Local energies of the spin-3/2 XXZ chain with a field along z

Each site n ∈ ℤ has a spin Sₙ of length 3/2 (ħ = 1), and

H = Σₙ [SˣₙSˣₙ₊₁ + SʸₙSʸₙ₊₁ + 1.5 SᶻₙSᶻₙ₊₁ − 0.75 Sᶻₙ].

Bound the ground-state energy per site, e, by Barta's inequality with Jastrow functions.

Bounds are rounded outwards (lower ones down, upper ones and ⟨H⟩ up). Gaps come from the printed bounds.

Turning S₁, S₃, … by π about z leaves no positive off-diagonal element. The ground state is then nonnegative, so for any ψ > 0, e is an average of the local energy Hψ/ψ per site over configurations, and at least its minimum. For spins of length s and z component m, put ψ = φ Π √binomial(2s, s + m). A step from m to m ± 1 then contributes s ∓ m in place of a square root. Single and double arrows are m = ±½ and ±3/2.

For φ = 1 the local energy is 2.25 on the repeated pattern ⇑, −2 on ↑, −1.25 on ↓, 4.5 on ⇓, −4.5 on ⇑↓, −7.875 on ⇑⇓ and −4.25 on ⇑↑⇓, and a search of all patterns finds nothing lower than −7.875.

For φ = Πₙ u^((Sᶻₙ)²), lowering Sᶻₙ and raising Sᶻₙ₊₁ multiplies φ by u^(−2Sᶻₙ + 2Sᶻₙ₊₁ + 2) (with the values before the move).

pattern | local energy | at u = 7/5
⇑ | 2.25 | 2.2500
↑ | −2u² | −3.9200
↓ | 0.75 − 2u² | −3.1700
⇓ | 4.5 | 4.5000
⇑⇓ | −3.375 − 4.5u⁻⁴ | −4.5464
↑↓ | −2.375 − 0.5u⁴ | −4.2958
↑↑↓ | −19/12 − (2/3)u² − (1/3)u⁴ | −4.1705

Each piece of the local energy depends on at most two consecutive spins, so a configuration is a path through overlapping words, and the lowest is a cycle. The table shows a few, including the lowest from a search of them all, the pattern ⇑⇓, so e ≥ −4.5464.

For φ = Πₙ u^((Sᶻₙ)²) v^(2 SᶻₙSᶻₙ₊₁) w^(2 SᶻₙSᶻₙ₊₂), lowering Sᶻₙ and raising Sᶻₙ₊₁ multiplies φ by u^(−2Sᶻₙ + 2Sᶻₙ₊₁ + 2) v^(−2Sᶻₙ₋₁ + 2Sᶻₙ − 2Sᶻₙ₊₁ + 2Sᶻₙ₊₂ − 2) w^(−2Sᶻₙ₋₂ + 2Sᶻₙ₋₁ − 2Sᶻₙ₊₂ + 2Sᶻₙ₊₃).

pattern | local energy | at u = 13/12, v = 11/13, w = 25/24
⇑ | 2.25 | 2.2500
↑ | −2u²v⁻² | −3.2784
↓ | 0.75 − 2u²v⁻² | −2.5284
⇓ | 4.5 | 4.5000
⇑⇓ | −3.375 − 4.5u⁻⁴v¹⁰w⁻¹² | −3.7516
↑↓ | −0.375 − 2v²w⁻⁴ − 0.5u⁴v⁻⁶w⁴ | −3.8004
⇑↑↓⇓ | −0.375 − 1.125u⁻⁴v²w⁴ − 0.5v⁻⁶w¹² − 0.75v²w⁻⁴ − 0.125u⁴v²w⁻¹² | −3.81854

With words of six spins, the search finds no cycle below the pattern ⇑↑↓⇓, so e ≥ −3.8186.

A matrix-product state of bond dimension 32 gives e ≤ −3.698. Each row below optimizes one factor for every product of z components of its type, but for the conserved total, whose factor affects only ⟨H⟩ and is tuned for that. The factors printed above were simplified, so a row of the same type can do better. A gap is the distance to −3.698 as a fraction of |e| ≈ 3.698.

products | factors | e ≥ | gap | some lowest patterns | ⟨H⟩ in ψ | time without ⟨H⟩
one site, degree ≤ 2 | 1 | −4.457 | 21% | ⇑⇓, ↑↓ | −1.688 | 0.01 s
pairs, distance ≤ 1 | 2 | −3.793 | 2.6% | ⇑⇓, ↑↓, ⇑↑⇓↓↑ | −3.212 | 0.02 s
pairs, distance ≤ 2 | 3 | −3.767 | 1.9% | ⇑⇓, ↑↓, ⇑⇓↓↑ | −3.159 | 0.04 s
pairs, distance ≤ 3 | 4 | −3.736 | 1.0% | ⇑⇓, ↑↓, ⇑↑↓⇓↓↑ | not computed | 0.4 s
degree ≤ 4, distance ≤ 1 | 8 | −3.763 | 1.8% | ⇑⇓, ↑↓, ⇑↓↓↓ | −3.214 | 0.2 s
degree ≤ 4, distance ≤ 2 | 18 | −3.747 | 1.3% | ⇑⇓, ↑↓, ⇑↑↓⇓ | −3.196 | 1 s

So local energies and that state give −3.736 ≤ e ≤ −3.698. The lower bound comes from the optimized factors of the row “pairs, distance ≤ 3”, by a separate certificate that is not printed. For comparison, locally translation-invariant density matrices on four spins give e ≥ −3.745 (0.3 s), a gap of 0.047, which is 1.2 times wider than the 0.038 of local energies.